A particle in a polyiamond of 16 triangles

·· ·· ·· ▲A ·· ▲B
·· ▼C ▲D ▼E ▲F ▼G
·· ▲H ▼I ▲J ▼K ▲L
▲M ▼N ▲O ▼P ·· ··

These equilateral triangles of side 1 are joined along their common edges. Bound the lowest eigenvalue λ₁ of the continuum −∇² with hard walls. How fast do the bounds converge?

Bounds are rounded outwards (lower ones down, upper ones up), and the tabulated levels μ are rounded down. Gaps and errors come from the printed numbers.

The area is 4√3, so Faber–Krahn gives λ₁ ≥ 2.622. Along the three lattice directions, chord lengths ℓ are at most (4, 3, 3) in D, E, F, I, J and K; (4, 3, 2) in H and P; (4, 2, 2) in N and O. Each chord costs at least π²/ℓ², |∇ψ|² is 2/3 of the three squared derivatives' sum, and no triangle, listed or not, has a smaller Σ1/ℓ² than the first, so λ₁ ≥ (2π²/3)(1/16 + 1/9 + 1/9) ≥ 1.873.

Crouzeix–Raviart functions are linear on each triangle and match only at edge midpoints. Their lowest level μ obeys μu = 16u − 4s, where s sums u over the other edges of an edge's two triangles. By Collatz–Wielandt, the largest s/u for any positive u on the 17 inner edges bounds μ from below:

edge | u | s | s/u ≤
AE | 41 | 67 + 67 = 134 | 3.269
BG | 14 | 45 | 3.215
CD | 42 | 67 + 71 = 138 | 3.286
DE | 67 | 41 + 42 + 71 + 67 = 221 | 3.299
DI | 71 | 42 + 67 + 52 + 74 = 235 | 3.310
EF | 67 | 41 + 67 + 45 + 68 = 221 | 3.299
FG | 45 | 14 + 67 + 68 = 149 | 3.312
FK | 68 | 67 + 45 + 71 + 42 = 225 | 3.309
HI | 52 | 71 + 26 + 74 = 171 | 3.289
HN | 26 | 52 + 14 + 19 = 85 | 3.270
IJ | 74 | 71 + 52 + 71 + 51 = 245 | 3.311
JK | 71 | 68 + 74 + 51 + 42 = 235 | 3.310
JP | 51 | 74 + 71 + 22 = 167 | 3.275
KL | 42 | 68 + 71 = 139 | 3.310
MN | 14 | 26 + 19 = 45 | 3.215
NO | 19 | 26 + 14 + 22 = 62 | 3.264
OP | 22 | 51 + 19 = 70 | 3.182

So μ ≥ 16 − 4×149/45 = 124/45, from FG. Liu's bound 1/λ₁ ≤ 1/μ + (0.1893h)² allows for what such functions miss on triangles of side h. With h = 1 it gives λ₁ ≥ 2.507. From above, take a continuous piecewise linear ψ with these values on the lattice with h = 1/2, where dots lie on the wall:

                 ·       ·
               ·   ·   ·   ·
     ·   ·   ·   5   ·   1   ·
       ·   6  12  11   5   ·
         ·  14  18  12   ·
       ·  12  18  14   6   ·
     ·   8  14  12   ·   ·   ·
   ·   3   7   7   ·
 ·   ·   ·   ·   ·

With Σψ² = 2227 and Σψψ′ = 5103 over neighbouring pairs, λ₁ ≤ 32(6681 − 5103)/(6681 + 5103) ≤ 4.286. On finer meshes, the same two methods give:

h | edges | μ | lower | upper | gap/upper | time
1/2 | 82 | 3.4389 | 3.3361 | 4.2774 | 22% | 6 ms
1/4 | 356 | 3.6532 | 3.6235 | 3.9212 | 7.6% | 10 ms
1/8 | 1480 | 3.72668 | 3.71892 | 3.81759 | 2.6% | 20 ms
1/16 | 6032 | 3.752555 | 3.75058 | 3.78466 | 0.90% | 0.2 s (also bounding λ₂ to λ₅)

Given λ₂ ≥ 7.11 from the last mesh, Lehmann–Goerisch with 1833 quartic functions narrows this to 3.76737 ≤ λ₁ ≤ 3.76751.

Against λ₁ ≈ 3.76744, halving h divides the lower bound's error by 3.00, 2.97 and 2.88 in turn, and the upper bound's by 3.32, 3.07 and 2.91. The widest corner is 300°, where ψ grows as r^(3/5), so the factor should tend to 2^(6/5) = 2.30 rather than 4.